Delsarte–Yudin bounds for 90 axes on ℝP¹⁴ with the Coulomb repulsion 1/r

N = 90 undirected axes in ℝ¹⁵ act as classical particles. Two at an angle θ have the distance r = sin θ. The energy E sums 1/r over all 4005 pairs, and E₀ is its minimum.

Bounds are rounded outwards (lower ones down, upper ones up). Gaps come from the printed bounds.

With t = cos²θ, a pair has f(t) = 1/(1 − t)^(1/2). The zonal polynomials of ℝP¹⁴ are P₁ = (15t − 1)/14, P₂ = (323t² − 102t + 3)/224, P₃ = (3059t³ − 1995t² + 285t − 5)/1344, P₄ = (3105t⁴ − 3220t³ + 966t² − 84t + 1)/768, … By the addition theorem, each structure factor S_k = 1 + (1/45) Σ_pairs P_k(t) is a sum of squares. For h = Σ c_k P_k,
E = 4050 c₀ − 45 h(1) + Σ_pairs (f − h) + 45 Σ_(k≥1) c_k S_k,
so E₀ ≥ 4050 c₀ − 45 h(1) if h ≤ f and c₁, c₂, … ≥ 0.

Where should h touch f? The uniform moments are ⟨t^j⟩ = 1/15, 1/85, … If S₁ to S_m vanished, a particle's 89 partners would have Σ t^j = 90⟨t^j⟩ − 1 = 5, 1/17, … up to j = m. Rule m, the Gauss or Radau quadrature for these sums, puts w partners at each root t of a polynomial. As f's derivatives are nonnegative, its Hermite interpolant there is an h ≤ f. Each has c_k ≥ 0, and proves E₀ ≥ 45 Σ w f. The last column is the rule's own 1 + Σ w P_(m+1)(t), which no real configuration can make negative. All entries are calculated from the unrounded t and w.
m | polynomial | t (w) | f(t) | lower bound | S_(m+1)
1 | 89t − 5 | 0.056 (89) | 1.029 | 4122.47 | 0.32
At m = 2 the rule needs w = −336 at t = 0. Rule 1 has S₃ = 1.3, S₄ = 0.86, S₅ = 1.0, S₆ = 0.99, S₇ = 1.0, and nothing negative up to k = 12, so by duality those degrees add nothing.

The tangent at t = 0.05 is, to 5 decimals,
h = 1.02598 + 0.53999(t − 0.05)
= 0.99898 + 0.53999t
= 1.03498 + 0.50399 P₁.
Here f − h = (t − 0.05)² f⁽²⁾(ξ)/2 ≥ 0, h(1) = 1.53897 and E₀ ≥ 4122.4.

The best of 644 numerical descents has, numerically, 90 inequivalent sites, with t from 2×10⁻⁷ to 0.136. Its verified energy gives 4122.47 ≤ E₀ ≤ 4123.95. Random positions average 4161.88, so the correlation energy (the amount that the upper bound saves) is 37.93. Relative to the correlation energy, the gap is 3.9% at degree 1.

Of the remaining gap of 1.48, Σ (f − h) supplies 99.6% (all shares are uncertified, and from unrounded values). Here the trial's pairs are assigned to the relaxed optimum's nearest shell in t:
r | partners, relaxed | partners, trial | share of gap
0.972 | 89.0 | 89 | 99.6%
The S_k supply 0.4%. Forbidding P_k at degree 1 adds the last column to the relative gap. A 0 means zero within the solvers' tolerance.
k | c_k | relaxed S_k | trial S_k | share of gap | loss
1 | 0.509 | 0 | 0.00028 | 0.4% | 310%

No slack term can exceed the gap, so a ground state has every r ≥ 0.33 (by interval bounds on the last f − h; the trial's least is 0.929) and S₁ ≤ 1.48/(45c₁) ≤ 0.065.